A local average in the lattice gas with at most two particles to a bond on the medial bow-tie lattice

The infinite medial bow-tie lattice has sites A to E in each cell (x,y). The bonds are A–B, A–C, A–D(0,−1), A–E(0,−1), B–C, B–C(−1,0), B–D, C–E, D–E, D–E(−1,0) and their translates, where a bare letter means cell 0. Each site holds n = 0 to 2 particles, and cᵢⱼ is 1 if nᵢ + nⱼ > 2 and otherwise 0. The Boltzmann weight has a factor (1 − cᵢⱼ) for each bond and (1/3)^nᵢ for each site. Bound ⟨nᵢ⟩ on site E, averaged over the lattice's symmetries, in any periodic Gibbs state.

Bounds are rounded outwards (lower ones down, upper ones up), and the gaps between them come from the printed numbers.

Averaging over lattice symmetries keeps a state Gibbs. In a Gibbs state any finite set of free sites has Boltzmann probabilities given its boundary (the Dobrushin–Lanford–Ruelle equations), but the boundary's distribution is unknown. So any quantity's average lies between its least and greatest conditional mean, and terms that average to zero by symmetry may be added to it first. The tables give these conditional means, with one boundary state for each distinct row of means, and in each ⟨X⟩ is the wanted average. Boundary states that break an exclusion, or leave the free sites no allowed state, cannot occur and are left out.

Let site 0 = B be free, with the boundary 1 = A, 2 = C, 3 = C(−1,0), 4 = D. Take X = n₀ and Y = n₂. By symmetry ⟨X⟩ = ⟨Y⟩.
boundary | odds 0:1:2 | X | Y | X − (X − Y) | X − (2/17)(X − Y)
0000 | 9:3:1 | 5/13 | 0 | 0 | 75/221
0001 | 3:1:0 | 1/4 | 0 | 0 | 0.221
0002 | 1:0:0 | 0 | 0 | 0 | 0
0100 | 3:1:0 | 1/4 | 1 | 1.000 | 0.338
0102 | 1:0:0 | 0 | 1 | 1.000 | 0.118
0200 | 1:0:0 | 0 | 2 | 2.000 | 0.235
X − (X − Y) is least at 0000, 0001 and 0002, so ⟨X⟩ ≥ 0. X − (2/17)(X − Y) is greatest at 0000, so ⟨X⟩ ≤ 75/221.

Let sites 0 = B and 1 = C be free, with the boundary 2 = A, 3 = C(−1,0), 4 = D, 5 = B(1,0), 6 = E. Take X = (n₀ + n₁)/2 and Y = (n₃ + n₅)/2. By symmetry ⟨X⟩ = ⟨Y⟩.
boundary | odds 00:01:02:10:11:20 | X | Y | X − (X − Y) | X − (1/13)(X − Y)
00000 | 9:3:1:3:1:1 | 1/3 | 0 | 0 | 0.308
00001 | 9:3:0:3:1:1 | 5/17 | 0 | 0 | 0.271
00002 | 9:0:0:3:0:1 | 5/26 | 0 | 0 | 0.178
00010 | 9:3:0:3:1:1 | 5/17 | 1/2 | 0.500 | 137/442
00012 | 9:0:0:3:0:1 | 5/26 | 1/2 | 0.500 | 0.216
00020 | 9:0:0:3:0:1 | 5/26 | 1 | 1.000 | 0.254
00101 | 9:3:0:3:1:0 | 1/4 | 0 | 0 | 0.231
00110 | 9:3:0:3:1:0 | 1/4 | 1/2 | 0.500 | 0.269
00120 | 3:0:0:1:0:0 | 1/8 | 1 | 1.000 | 0.192
00210 | 3:1:0:0:0:0 | 1/8 | 1/2 | 0.500 | 0.154
00220 | 1:0:0:0:0:0 | 0 | 1 | 1.000 | 0.077
01010 | 9:3:0:3:1:0 | 1/4 | 1 | 1.000 | 0.308
01020 | 3:0:0:1:0:0 | 1/8 | 3/2 | 1.500 | 0.231
01220 | 1:0:0:0:0:0 | 0 | 3/2 | 1.500 | 0.115
02020 | 1:0:0:0:0:0 | 0 | 2 | 2.000 | 0.154
10002 | 3:0:0:1:0:0 | 1/8 | 0 | 0 | 0.115
20000 | 1:0:0:0:0:0 | 0 | 0 | 0 | 0
20010 | 1:0:0:0:0:0 | 0 | 1/2 | 0.500 | 0.038
X − (X − Y) is least at 00000, 00001 and four other rows, so ⟨X⟩ ≥ 0. X − (1/13)(X − Y) is greatest at 00010, so ⟨X⟩ ≤ 137/442.

Using every such identity gives a linear program for the boundary states' probabilities. Each row below adds one set of free sites, which replaces any that it contains. Gaps are relative to |⟨nᵢ⟩|, which is 0.270 at the last row's midpoint.
region added | unknowns | ⟨nᵢ⟩ ≥ | ⟨nᵢ⟩ ≤ | gap | time
each single site | 67 | 0.243 | 0.314 | 26% | 0.02 s
B, C | 103 | 0.252 | 0.295 | 16% | 0.01 s
A, B | 252 | 0.265 | 0.287 | 8.1% | 0.04 s
C(−1,0), B | 366 | 0.2674 | 0.2716 | 1.6% | 0.1 s
B, C, D | 600 | 0.2685 | 0.2715 | 1.1% | 0.6 s
A, B, C | 606 | 0.2687 | 0.2712 | 0.93% | 0.7 s
B, C, D, E | 384 | 0.2687 | 0.2712 | 0.93% | 0.2 s
B, C, D, E, B(1,0) | 1,140 | 0.2697 | 0.2708 | 0.41% | 5 s

In row 7, the range is [0.0000, 0.3040] from one region and its own symmetries alone, [0.2636, 0.2839] with identities between single sites and [0.2684, 0.2714] with those between pairs. The largest shifts, in total variation, that each neighbour alone can cause in a site's distribution sum to as much as 4×4/13 ≈ 1.23, so Dobrushin's criterion does not apply. With the weight (1/3)^(nᵢ) changed to w^(nᵢ), row 7 gives [0.1231, 0.1234] at w = 1/8, [0.1843, 0.1850] at w = 1/5, [0.3449, 0.3510] at w = 1/2 and [0.4019, 0.4124] at w = 2/3.